Confining the equilibrium size of ¹A₁′ in two electrons on three charges 3/2 (equilateral triangle)

Two electrons move in the continuum around fixed point charges: X(1), X(2) and X(3) form an equilateral triangle of side R. In atomic units Ĥ = h₁ + h₂ + 1/r₁₂ + C/R, with h = −∇²/2 − (3/2)/r_X(1) − (3/2)/r_X(2) − (3/2)/r_X(3). Here C/R is the centres' exact repulsion, so C is 3·(9/4)/1 = 6.75. The point group is D3h, with X(1) at (0.58, 0, 0)R, X(2) at (−0.29, 0.50, 0)R and X(3) at (−0.29, −0.50, 0)R. E(R) is the lowest level in ¹A₁′ (totally symmetric). Where is its minimum, with the shape held fixed?

Bounds are rounded outwards (lower ones down, upper ones up), and each chord's constant term comes from its rounded slope. Gaps and the percentage come from the printed numbers, and the gaps are rounded up.

At each size, h is replaced by certified lower bounds on its levels, and 1/r₁₂ by the smaller (Q r₁₂ Q)⁻¹ on a set Q of orbital pairs. That is Bazley's lower bound on E, and it also gives a ρ below the next level. A normalized ψ of K correlated Gaussians gives the upper bound λ, with residual r = (Ĥ − λ)ψ. For a shift c that makes Ĥ + c positive, (Ĥ − E)(Ĥ − ρ)/(Ĥ + c) ≥ 0. This weighted form of Temple's inequality puts E within the gap μ(ρ + c)/(ρ − λ) of λ, for a certified μ ≥ ⟨r|(Ĥ + c)⁻¹|r⟩, rounded up far enough to cover the rounding of λ. An uncertified scan with a small basis locates the well and guides the choice of sizes. At R = 2.13, where ρ = −0.668 and c = 6.031:

K | λ | weighted gap
8 | −1.8876 | 0.00731·5.363/1.2196 ≤ 0.0322
16 | −1.89030 | 0.00108·5.363/1.22230 ≤ 0.00474
32 | −1.890704 | 0.000139·5.363/1.222704 ≤ 0.000610
64 | −1.8907509 | 1.16×10⁻⁵·5.363/1.2227509 ≤ 0.0000509
128 | −1.89075471 | 1.11×10⁻⁶·5.363/1.22275471 ≤ 0.00000487

The well's lowest upper bound is U = −1.89075471, at R = 2.13. Other sizes, each with its own c, can do with fewer Gaussians where they lie well above that:

R | Bazley | ρ | K | λ | weighted gap | best lower bound L | seconds
0.6 | 0.7149 | 3.994 | 8 | 0.7979 | 0.00675·12.044/3.1961 ≤ 0.0255 | 0.7724 | 6.8
1.3 | −1.7300 | 0.262 | 16 | −1.68988 | 0.000964·6.27/1.95188 ≤ 0.00310 | −1.69298 | 7.1
1.8 | −1.8985 | −0.335 | 32 | −1.874902 | 0.000130·5.515/1.539902 ≤ 0.000466 | −1.875368 | 8.1
2 | −1.9084 | −0.533 | 64 | −1.8888178 | 1.25×10⁻⁵·5.492/1.3558178 ≤ 0.0000507 | −1.8888685 | 16
2.08 | −1.9084 | −0.619 | 128 | −1.89048261 | 1.06×10⁻⁶·5.336/1.27148261 ≤ 0.00000445 | −1.89048706 | 39
2.111 | −1.9081 | −0.650 | 128 | −1.89071182 | 1.11×10⁻⁶·5.353/1.24071182 ≤ 0.00000479 | −1.89071661 | 38
2.122 | −1.9081 | −0.662 | 128 | −1.89074519 | 1.19×10⁻⁶·5.358/1.22874519 ≤ 0.00000519 | −1.89075038 | 37
2.13 | −1.9077 | −0.668 | 128 | −1.89075471 | 1.11×10⁻⁶·5.363/1.22275471 ≤ 0.00000487 | −1.89075958 | 40
2.142 | −1.9078 | −0.680 | 128 | −1.89074638 | 1.19×10⁻⁶·5.369/1.21074638 ≤ 0.00000528 | −1.89075166 | 41
2.151 | −1.9075 | −0.688 | 128 | −1.89072312 | 1.15×10⁻⁶·5.374/1.20272312 ≤ 0.00000514 | −1.89072826 | 44
2.175 | −1.9070 | −0.711 | 128 | −1.89059345 | 1.30×10⁻⁶·5.386/1.17959345 ≤ 0.00000594 | −1.89059939 | 40
2.23 | −1.9055 | −0.759 | 64 | −1.8899633 | 1.06×10⁻⁵·5.215/1.1309633 ≤ 0.0000489 | −1.8900122 | 17
2.35 | −1.9010 | −0.852 | 64 | −1.8873917 | 1.10×10⁻⁵·5.276/1.0353917 ≤ 0.0000561 | −1.8874478 | 12
2.6 | −1.8894 | −1.000 | 32 | −1.879463 | 0.000152·5.204/0.879463 ≤ 0.000900 | −1.880363 | 5.4
3.1 | −1.8721 | −1.192 | 32 | −1.86677 | 0.000133·5.231/0.67477 ≤ 0.00104 | −1.86781 | 5.8
3.3 | −1.8694 | −1.240 | 64 | −1.8653585 | 1.02×10⁻⁵·5.315/0.6253585 ≤ 0.0000867 | −1.8654452 | 11
3.55 | −1.8701 | −1.287 | 32 | −1.86680 | 0.000115·5.412/0.57980 ≤ 0.00108 | −1.86788 | 8.6
3.7 | −1.8724 | −1.308 | 32 | −1.86932 | 0.000103·5.468/0.56132 ≤ 0.00101 | −1.87033 | 5.5
4.2 | −1.8872 | −1.357 | 64 | −1.8845422 | 5.49×10⁻⁶·5.636/0.5275422 ≤ 0.0000587 | −1.8846009 | 10
5 | −1.9242 | −1.392 | 32 | −1.919776 | 3.74×10⁻⁵·5.858/0.527776 ≤ 0.000416 | −1.920192 | 8.2

Scaling lengths by R turns R²Ĥ into a kinetic energy plus R times a fixed potential, so R²E is concave and lies above its chords. Between sizes a and b, R²(E − U) is therefore at least its own chord less |U|(R − a)(b − R). Give each size with L > U the reach w = R√((L − U)/|U|), rounded down. By Cauchy–Schwarz, E stays above U between two sizes whose reaches add up to more than the step between them:

R | L − U | w | w + next w, against the step
0.6 | 2.66315471 | 0.712 | 1.132 > 0.7
1.3 | 0.19777471 | 0.42 | 0.582 > 0.5
1.8 | 0.01538671 | 0.162 | 0.2251 > 0.2
2 | 0.00188621 | 0.0631 | 0.0878 > 0.08
2.08 | 0.00026765 | 0.0247 | 0.03417 > 0.031
2.111 | 0.00003810 | 0.00947 | 0.01268 > 0.011
2.122 | 0.00000433 | 0.00321 | —
2.13 | −0.00000487 | no reach | —
2.142 | 0.00000305 | 0.00272 | 0.01076 > 0.009
2.151 | 0.00002645 | 0.00804 | 0.02774 > 0.024
2.175 | 0.00015532 | 0.0197 | 0.0638 > 0.055
2.23 | 0.00074251 | 0.0441 | 0.1423 > 0.12
2.35 | 0.00330691 | 0.0982 | 0.2902 > 0.25
2.6 | 0.01039171 | 0.192 | 0.533 > 0.5
3.1 | 0.02294471 | 0.341 | 0.722 > 0.2
3.3 | 0.02530951 | 0.381 | 0.771 > 0.25
3.55 | 0.02287471 | 0.39 | 0.774 > 0.15
3.7 | 0.02042471 | 0.384 | 0.623 > 0.5
4.2 | 0.00615381 | 0.239 | —
5 | −0.02943729 | no reach | —

For small R, uniting the centres and dropping the electrons' repulsion (1s², charge 9/2) gives E ≥ −20.25 + 6.75/R, which is at least 2.25 up to R = 0.3. Its reach there is 0.443, and 1.155 > 0.3 joins it to R = 0.6. Over R ≤ 4.2, then, E is lowest between R = 2.122 and 2.142 (±0.47%), which proves a local minimum. The chords there, rounded down to R²E ≥ 8.55699842 − 8.04468806R and 8.62006491 − 8.07429674R, keep E above −1.8907625 and −1.8907708, so that minimum is in [−1.8907708, −1.89075471]. E is at least −1.8654452 at R = 3.3 and down to −1.919776 or less at 5, so a barrier separates the well from the latter size. Scaling a trial function of kinetic energy T from its own size a gives E(R) ≤ T(a/R)² + (λ − T)(a/R). That is weakest between R = 2.6 and 3.1, where T = 1.7929 and 1.8256, and keeps E below −1.857 all the way. So the barrier is between 0.02530951 and 0.0337708 high. The minimum is at least 0.3592292 above separated centres with one 1s electron on a charge 3/2 and one 1s electron on another charge 3/2 (−9/8 − 9/8 = −2.25). Bazley's bounds alone first exceed U at R = 1.3 and 2.6, going outwards.